Forces and potentials from energy bounds for ¹A₁, ³B₂ and ¹B₂ in He₂H₃⁵⁺ (fan of three triangles, R = 1.5 bohr)

Two electrons move in the continuum around fixed nuclei: He(1), H(2), H(3) and He(2) follow each other at steps of 60° on a circle of radius R about H(1), where R = 1.5. In atomic units Ĥ = h₁ + h₂ + 1/r₁₂, with h = −∇²/2 − 1/r_H(1) − 2/r_He(1) − 1/r_H(2) − 1/r_H(3) − 2/r_He(2). Energies omit the nuclear repulsion, 3·1/1.5 + 4·2/1.5 + 2·2/2.598 + 4/3 ≈ 10.206. The point group is C2v, with H(1) at (0, 0, −0.37), He(1) at (0, 1.50, −0.37) and H(2) at (0, 0.75, 0.93) and the others placed by symmetry. In each of the sectors ¹A₁ (totally symmetric), ³B₂ (transforming like y) and ¹B₂, the levels are E₀ ≤ E₁ ≤ …, with each multiplet counted once. What does an enclosure of E₀ prove about the exact state?

Bounds are rounded outwards (lower ones and ρ down, upper ones up), and the factor 2λ + 2c − s is rounded up. Relative widths come from the printed numbers.

Certified lower bounds on the levels of h include −4.773 (1a₁), −4.424 (1b₂), −3.630 (2a₁) and −3.190 (3a₁). Their sums bound the levels of Ĥ, as the repulsion is positive. Bazley's projection, 1/r₁₂ ≥ (Q r₁₂ Q)⁻¹ with Q spanned by the pairs of 30 orbitals, restores part of it:

sector | some low configurations without repulsion | Bazley's E₀ ≥ | Bazley's E₁ ≥
¹A₁ | (1a₁)² −9.546, (1b₂)² −8.848, 1a₁ 2a₁ −8.403 | −8.914 | −8.162
³B₂ | 1a₁ 1b₂ −9.197, 1b₂ 2a₁ −8.054, 1b₂ 3a₁ −7.614 | −8.766 | −7.571
¹B₂ | 1a₁ 1b₂ −9.197, 1b₂ 2a₁ −8.054, 1b₂ 3a₁ −7.614 | −8.329 | −7.405

A normalized ψ of K correlated Gaussians has λ = ⟨Ĥ⟩ and r = (Ĥ − λ)ψ. Even with half its kinetic energy, h is certified to stay above −7.7. So with T the electrons' kinetic energy and any s > 0, Ĥ + c ≥ (T + s)/2 for c = 15.4 + s/2. Given ρ ≤ E₁ and μ ≥ ⟨r|(Ĥ + c)⁻¹|r⟩, the weighted Temple inequality bounds λ − E₀ by ε = μ(ρ + c)/(ρ − λ). Where Bazley's bound on E₀ is closer, ε is the distance to that. The part χ of ψ orthogonal to the exact state lies above ρ and has ⟨χ|Ĥ − E₀|χ⟩ ≤ ε, so ‖χ‖² ≤ b = ε/(ρ − λ) and ⟨χ|T|χ⟩ ≤ τ = 2ε + (2λ + 2c − s)b. By hydrogen's inequality ⟨χ|1/r|χ⟩ ≤ ‖χ‖‖∇χ‖, its 1/r₁₂ is at most √(bτ), and its Σ1/r over both electrons twice that. For an operator A ≥ 0, √⟨A⟩ obeys the triangle inequality, so the exact mean lies between the two values (√⟨ψ|A|ψ⟩ ± √⟨χ|A|χ⟩)², once the larger is divided by 1 − b. Each step is rounded outwards, with μ covering the rounding of λ, and each ± has one more unit in its last digit for the rounding of the root before it.

¹A₁ has ρ = −8.162, s = 2 and c = 16.4. Some smaller bases give:

K | λ | μ | ε | b | τ | √(T in ψ) ± √τ | exact T
32 | −8.8859 | 0.00558 | 0.0281 | 0.0389 | 0.564 | 1.743 ± 0.752 | [0.9, 6.5]
64 | −8.8877 | 0.000955 | 0.0109 | 0.0151 | 0.219 | 1.743 ± 0.469 | [1.6, 5.0]
128 | −8.88807 | 0.000120 | 0.00137 | 0.00189 | 0.0274 | 1.743 ± 0.167 | [2.4, 3.7]

At K = 256 (110 s), λ = −8.888110 and μ = 1.80×10⁻⁵. Rounding up, ε = 0.000205, b = 0.000205/0.726110 = 0.000283, τ = 2·0.000205 + 13.03·0.000283 = 0.00410 and √(bτ) = 0.00108.

A | mean in ψ | its root ± √(bound in χ) | exact mean | relative width
T | 3.03958 | 1.7434 ± 0.0642 | [2.81, 3.27] | 15%
1/r₁₂ | 0.54074 | 0.7354 ± 0.0330 | [0.493, 0.591] | 18%
Σ1/r_H(1) | 1.84080 | 1.3568 ± 0.0466 | [1.71, 1.98] | 15%
Σ1/r_He(1) | 1.97515 | 1.4054 ± 0.0466 | [1.84, 2.11] | 14%
Σ1/r_H(2) | 1.36352 | 1.1677 ± 0.0466 | [1.25, 1.48] | 17%

³B₂ has ρ = −7.571, s = 2 and c = 16.4. Some smaller bases give:

K | λ | μ | ε | b | τ | √(T in ψ) ± √τ | exact T
32 | −8.7508 | 0.00279 | 0.0152 | 0.0129 | 0.202 | 1.917 ± 0.451 | [2.1, 5.7]
64 | −8.75186 | 0.000429 | 0.00321 | 0.00272 | 0.0426 | 1.917 ± 0.208 | [2.9, 4.6]
128 | −8.752006 | 5.14×10⁻⁵ | 0.000385 | 0.000326 | 0.00511 | 1.9171 ± 0.0716 | [3.40, 3.96]

At K = 256 (120 s), λ = −8.7520225 and μ = 6.74×10⁻⁶. Rounding up, ε = 0.0000504, b = 0.0000504/1.1810225 = 4.27×10⁻⁵, τ = 2·0.0000504 + 13.30·4.27×10⁻⁵ = 0.000669 and √(bτ) = 0.000170.

A | mean in ψ | its root ± √(bound in χ) | exact mean | relative width
T | 3.67546 | 1.9171 ± 0.0260 | [3.57, 3.78] | 5.7%
1/r₁₂ | 0.42080 | 0.6487 ± 0.0132 | [0.403, 0.439] | 8.6%
Σ1/r_H(1) | 1.64375 | 1.2821 ± 0.0186 | [1.596, 1.692] | 5.8%
Σ1/r_He(1) | 2.16276 | 1.4706 ± 0.0186 | [2.10, 2.22] | 5.5%
Σ1/r_H(2) | 1.27675 | 1.1299 ± 0.0186 | [1.234, 1.320] | 6.7%

¹B₂ has ρ = −7.405, s = 5 and c = 17.9. Some smaller bases give:

K | λ | μ | ε | b | τ | √(T in ψ) ± √τ | exact T
32 | −8.2539 | 0.00513 | 0.0635 | 0.0749 | 1.20 | 1.78 ± 1.11 | [0.4, 9.1]
64 | −8.2559 | 0.000924 | 0.0114 | 0.0134 | 0.215 | 1.776 ± 0.465 | [1.7, 5.1]
128 | −8.25633 | 0.000114 | 0.00141 | 0.00166 | 0.0266 | 1.776 ± 0.165 | [2.5, 3.8]

At K = 256 (110 s), λ = −8.256374 and μ = 1.76×10⁻⁵. Rounding up, ε = 0.000217, b = 0.000217/0.851374 = 0.000255, τ = 2·0.000217 + 14.29·0.000255 = 0.00408 and √(bτ) = 0.00102.

A | mean in ψ | its root ± √(bound in χ) | exact mean | relative width
T | 3.15533 | 1.7763 ± 0.0640 | [2.93, 3.39] | 15%
1/r₁₂ | 0.80739 | 0.8985 ± 0.0321 | [0.75, 0.87] | 15%
Σ1/r_H(1) | 1.81656 | 1.3478 ± 0.0453 | [1.69, 1.95] | 14%
Σ1/r_He(1) | 1.90699 | 1.3809 ± 0.0453 | [1.78, 2.04] | 14%
Σ1/r_H(2) | 1.38729 | 1.1778 ± 0.0453 | [1.28, 1.50] | 16%

The total energy E is E₀ ∈ [λ − ε, λ] plus the centres' own [10.2062, 10.2063]. The virial theorem gives the force on a uniform stretch, −R dE/dR = E + ⟨T⟩:

state | E | E + ⟨T⟩ | dE/dR | the frame tends to
¹A₁ | [1.3178, 1.3182] | [4.1278, 4.5882] | [−3.06, −2.75] | expand
³B₂ | [1.4541, 1.4543] | [5.0241, 5.2343] | [−3.49, −3.34] | expand
¹B₂ | [1.9496, 1.9500] | [4.8796, 5.3400] | [−3.56, −3.25] | expand

The exact means are ordered (with chains of overlapping ones in braces) as follows.
T: {¹A₁, ¹B₂} < ³B₂
1/r₁₂: ³B₂ < ¹A₁ < ¹B₂
Σ1/r_H(1): {³B₂, ¹B₂, ¹A₁}, where ³B₂ lies below ¹A₁
Σ1/r_He(1): {¹B₂, ¹A₁, ³B₂}, where ¹B₂ lies below ³B₂
Σ1/r_H(2): {³B₂, ¹A₁, ¹B₂}